How much frustration a ferromagnet on the J₁–J₂–J₃ square lattice survives, J = (−1, −0.5, J₃)

Spins 1/2 sit on the infinite J₁–J₂–J₃ square lattice. Its 2D cell has one site (A), and A(1,0) is A shifted by (1,0) cells. Each cell's six bonds form three symmetry classes:
class 1, J₁ = −1: A–A(1,0), A–A(0,1) (first neighbours, making a connected net)
class 2, J₂ = −0.5: A–A(1,1), A–A(1,−1) (second neighbours, making separate nets)
class 3, J₃ > 0: A–A(2,0), A–A(0,2) (third neighbours, making separate nets)
H = Σ J Sᵢ·Sⱼ counts each bond once, with ħ = 1. Bound J₃*, the largest J₃ at which the fully polarized state is a ground state.

Bounds are rounded outwards (lower ones down, upper ones up). Gaps and percentages come from the printed bounds.

Let p₁, p₂, p₃ average the singlet projector Π = 1/4 − S·S by class. A cell's energy exceeds the polarized state's by 2p₁ + p₂ − 2J₃p₃. Three spins obey aΠ₁₂ + bΠ₂₃ ≥ Π₁₃/(1/a + 1/b) for a, b > 0, like conductances in series. The path A–A(1,0)–A(2,0) spans a class-3 bond. Sharing each ferromagnetic coupling among that path's symmetry copies gives 1/2 to each of its two class-1 bonds. So J₃* ≥ 1/(2 × 2) = 1/4.

To test magnons of long wavelength, tilt the spins by small angles proportional to u = 0 on A, growing by 1 and 0 per cell along the axes. A bond's Π is then proportional to (Δu)², and by class Σ(Δu)² is 1, 2 × 1² = 2 and 4. So J₃* ≤ (1 + 0.5 × 2)/4 = 1/2 = 0.5.

Each of these optimized states lies below the polarized one for J₃ over its entry, by interval arithmetic.
state | J₃* ≤
eleven unentangled spins, repeated by (5,−6) (1,1), with p₃ = 0.15 | 0.522
one 11-site cluster, repeated by (5,−6) (1,1), with p₃ = 0.15 | 0.518
one 11-site cluster joined by two 4-site and one 3-site gate, repeated by (5,−6) (1,1), with p₃ = 0.15 | 0.514
A search for compact bound states of two, three or four magnons found none that beats one magnon.

Spread the coefficients of 2p₁ + p₂ − 2J₃p₃ over a cluster to make an operator W, perhaps with added terms whose weights cancel over equivalent places. If W ≥ 0, then summing its symmetry copies shows that no state lies below the polarized one, so J₃* ≥ J₃. Here are six of 50 clusters tried with tuned weights, each the best trade-off of bound and simplicity in its size range, except V, picked as a weaker contrast:
I, a tetrahedron with two of its 20 neighbours: A, A(1,0), A(−1,0), A(0,−1), A(2,0), A(−2,0)
II, a tetrahedron with four of its 20 neighbours: A, A(1,0), A(−1,0), A(0,−1), A(0,1), A(0,−2), A(1,−2), A(−1,−2)
III, a triangle with eight of its 20 neighbours: A, A(1,0), A(−1,0), A(0,1), A(0,−1), A(0,2), A(0,−2), A(1,1), A(1,−1), A(−1,1), A(−1,−1)
IV, A with its twelve neighbours: A, A(1,0), A(−1,0), A(0,1), A(0,−1), A(1,1), A(1,−1), A(−1,1), A(−1,−1), A(2,0), A(−2,0), A(0,2), A(0,−2)
V, a class-3 square with nine of its 29 neighbours: A, A(2,0), A(2,2), A(0,2), A(1,1), A(−1,0), A(0,−1), A(3,0), A(2,−1), A(−1,2), A(0,3), A(3,2), A(2,3)
VI, a triangle with twelve of its 20 neighbours: A, A(1,0), A(−1,0), A(0,1), A(0,−1), A(0,2), A(0,−2), A(2,0), A(−2,0), A(1,1), A(1,−1), A(−1,1), A(−1,−1), A(3,0), A(−3,0)
The table has the best J₃ at which a search by Newton's method certified each, to 0.001, with the number of free weights in brackets.
cluster | sites | equal weights | tuned weights | added pair terms | added four-site terms | gap relative to 0.500 | seconds
I | 6 | 0.323 | 0.390 (3) | none free | none free | 22% | 0.3
II | 8 | 0.276 | 0.417 (10) | 0.417 (11) | 0.421 (42) | 16% | 1
III | 11 | 0.405 | 0.447 (10) | 0.449 (12) | not run | 10% | 4
IV | 13 | 0.427 | 0.460 (6) | 0.461 (8) | not run | 7.8% | 7
V | 13 | 0.058 | 0.187 (2) | 0.340 (3) | not run | 32% | 7
VI | 15 | 0.370 | 0.466 (15) | 0.470 (26) | not run | 6.0% | 39

At J₃ = 0.45, number the sites of IV from 1 to 13 and share out these weights evenly:
Π, class 1, total 2: 1.2 over 1–2, 1–3, 1–4, 1–5; 0.22 over 2–6, 2–7, 3–8, 3–9, 4–6, 4–8, 5–7, 5–9; 0.58 over 2–10, 3–11, 4–12, 5–13
Π, class 2, total 1: 0.41 over 1–6, 1–7, 1–8, 1–9; 0.33 over 2–4, 2–5, 3–4, 3–5; 0.26 over 6–10, 6–12, 7–10, 7–13, 8–11, 8–12, 9–11, 9–13
Π, class 3, total −0.9: −0.41 over 1–10, 1–11, 1–12, 1–13; −0.29 over 2–3, 4–5; −0.2 over 6–7, 6–8, 7–9, 8–9
Interval Cholesky factorization proves W ≥ 0.0047 outside the polarized multiplet, where it vanishes, so J₃* ≥ 0.45. The table's 0.460 comes from a separate certificate at that J₃, with the weights tuned to seven decimals.

The best lower bound is the table's entry for VI with added pair terms, whose certificate isn't printed. So 0.470 ≤ J₃* ≤ 0.500. Cluster VI closes 88% of the distance from 0.25 to 0.500. No state tried beats the single magnon's 0.500, but the bounds leave room for one.